The third gap of the optical superlattice cos 4x − cos 6x − 3 cos 10x

An atom on the infinite line has H = −d²/dx² + V with V = cos 4x − cos 6x − 3 cos 10x, of period π, in recoil units. Bound the gap between bands 3 and 4.

Bounds are rounded outwards (lower ones down, upper ones up). Percentages, and bounds on the gap for this V, come from the printed numbers.

V is even, so by Floquet theory gap n lies between the levels aₙ and bₙ that grow out of cos nx and sin nx. Here they are a₃ and b₃, of antiperiod π. Subdividing the period proves V ≥ v = −3.15, against −5 from the amplitudes alone.

a₃ is the second level among cos x, cos 3x, cos 5x, …, where
V cos x = 0.5 cos 3x − 0.5 cos 7x − 1.5 cos 9x − 1.5 cos 11x
V cos 3x = 0.5 cos x − 0.5 cos 3x − cos 7x − 0.5 cos 9x − 1.5 cos 13x
V cos 5x = −1.5 cos 5x + 0.5 cos 9x − 0.5 cos 11x − 1.5 cos 15x
V cos 7x = −0.5 cos x − cos 3x + 0.5 cos 11x − 0.5 cos 13x − 1.5 cos 17x
Twice the mean of f(H − E)g, for f and g up to cos 7x, is the matrix

  [1 − E, 0.5, 0, −0.5]
  [0.5, 8.5 − E, 0, −1]
  [0, 0, 23.5 − E, 0]
  [−0.5, −1, 0, 49 − E]

At E = 8.507 its pivots in Gaussian elimination (exact in sign) are −7.51, 0.0263, 15.0 and −0.0677. As two are negative, min–max gives a₃ < 8.507. On the omitted waves H − E ≥ q² + v − E, where q ≥ 9 is the wave number. So the Schur complement is at least the matrix minus Σ uuᵀ/(q² + v − E), with u each wave's column of couplings. For the lower bound take E = 8.487:

omitted | u | denominator
cos 9x | (−1.5, −0.5, 0.5, 0) | 81 − 3.15 − 8.487 = 69.363
cos 11x | (−1.5, 0, −0.5, 0.5) | 121 − 3.15 − 8.487 = 109.363
cos 13x | (0, −1.5, 0, −0.5) | 169 − 3.15 − 8.487 = 157.363
cos 15x | (0, 0, −1.5, 0) | 225 − 3.15 − 8.487 = 213.363
cos 17x | (0, 0, 0, −1.5) | 289 − 3.15 − 8.487 = 277.363

The entries that change are
(1, 1): −7.487 − 2.25/69.363 − 2.25/109.363 ≈ −7.540012
(1, 2): 0.5 − 0.75/69.363 ≈ 0.489187
(1, 3): 0 + 0.75/69.363 − 0.75/109.363 ≈ 0.003955
(1, 4): −0.5 + 0.75/109.363 ≈ −0.493142
(2, 2): 0.013 − 0.25/69.363 − 2.25/157.363 ≈ −0.004902
(2, 3): 0 + 0.25/69.363 ≈ 0.003604
(2, 4): −1 − 0.75/157.363 ≈ −1.004766
(3, 3): 15.013 − 0.25/69.363 − 0.25/109.363 − 2.25/213.363 ≈ 14.996564
(3, 4): 0 + 0.25/109.363 ≈ 0.002286
(4, 4): 40.513 − 0.25/109.363 − 0.25/157.363 − 2.25/277.363 ≈ 40.501013

The pivots become −7.54, 0.0268, 15.0 and 0.478. As only one is negative, a₃ ≥ 8.487.

b₃ is the second level among sin x, sin 3x, sin 5x, …, where
V sin x = −0.5 sin 3x + sin 5x − 0.5 sin 7x + 1.5 sin 9x − 1.5 sin 11x
V sin 3x = −0.5 sin x + 0.5 sin 3x + 2 sin 7x − 0.5 sin 9x − 1.5 sin 13x
V sin 5x = sin x + 1.5 sin 5x + 0.5 sin 9x − 0.5 sin 11x − 1.5 sin 15x
V sin 7x = −0.5 sin x + 2 sin 3x + 0.5 sin 11x − 0.5 sin 13x − 1.5 sin 17x
Up to sin 7x the matrix is

  [1 − E, −0.5, 1, −0.5]
  [−0.5, 9.5 − E, 0, 2]
  [1, 0, 26.5 − E, 0]
  [−0.5, 2, 0, 49 − E]

At E = 9.426 its pivots are −8.43, 0.104, 17.2 and −0.204. As two are negative, b₃ < 9.426. For the lower bound take E = 9.406:

omitted | u | denominator
sin 9x | (1.5, −0.5, 0.5, 0) | 81 − 3.15 − 9.406 = 68.444
sin 11x | (−1.5, 0, −0.5, 0.5) | 121 − 3.15 − 9.406 = 108.444
sin 13x | (0, −1.5, 0, −0.5) | 169 − 3.15 − 9.406 = 156.444
sin 15x | (0, 0, −1.5, 0) | 225 − 3.15 − 9.406 = 212.444
sin 17x | (0, 0, 0, −1.5) | 289 − 3.15 − 9.406 = 276.444

The entries that change are
(1, 1): −8.406 − 2.25/68.444 − 2.25/108.444 ≈ −8.4596216
(1, 2): −0.5 + 0.75/68.444 ≈ −0.4890421
(1, 3): 1 − 0.75/68.444 − 0.75/108.444 ≈ 0.9821261
(1, 4): −0.5 + 0.75/108.444 ≈ −0.4930840
(2, 2): 0.094 − 0.25/68.444 − 2.25/156.444 ≈ 0.0759652
(2, 3): 0 + 0.25/68.444 ≈ 0.0036526
(2, 4): 2 − 0.75/156.444 ≈ 1.9952060
(3, 3): 17.094 − 0.25/68.444 − 0.25/108.444 − 2.25/212.444 ≈ 17.0774510
(3, 4): 0 + 0.25/108.444 ≈ 0.0023053
(4, 4): 39.594 − 0.25/108.444 − 0.25/156.444 − 2.25/276.444 ≈ 39.5819576

The pivots become −8.46, 0.104, 17.2 and 0.266. As only one is negative, b₃ ≥ 9.406.

So 0.899 ≤ b₃ − a₃ ≤ 0.939. With other numbers of waves in each sector:

waves | a₃ | b₃ | uncertainty/gap | time
2 | [8.485, 8.534] | [9.39, 9.53] | 21% | 3 ms
3 | [8.485, 8.534] | [9.39, 9.53] | 21% | 3 ms
4 | [8.487, 8.507] | [9.406, 9.426] | 4.4% | 3 ms
5 | [8.487, 8.503] | [9.406, 9.421] | 3.4% | 3 ms
6 | [8.487, 8.503] | [9.406, 9.421] | 3.4% | 2 ms
7 | [8.4878975, 8.4879030] | [9.407252, 9.407278] | 0.0034% | 2 ms
8 | [8.4878975, 8.4879030] | [9.407252, 9.407278] | 0.0034% | 4 ms
9 | [8.4878975, 8.4878989] | [9.4072525, 9.4072537] | 0.00028% | 3 ms

The gap therefore lies in [0.9193536, 0.9193562].

Perturbatively, a₃ − b₃ is about twice the amplitude for scattering from wave number −3 to 3. Keeping only forward steps:
−3 → 3: −0.5
Twice that is about −1.00, which is 1.09 times the true value.

Changing one amplitude:

amplitude of cos 10x | a₃ − b₃
3 | [−1.07, −1.06]
0 | [−0.995, −0.994]
−1.5 | [−0.957, −0.956]
−3 | [−0.920, −0.919]
−6 | [−0.845, −0.844]
−9 | [−0.771, −0.770]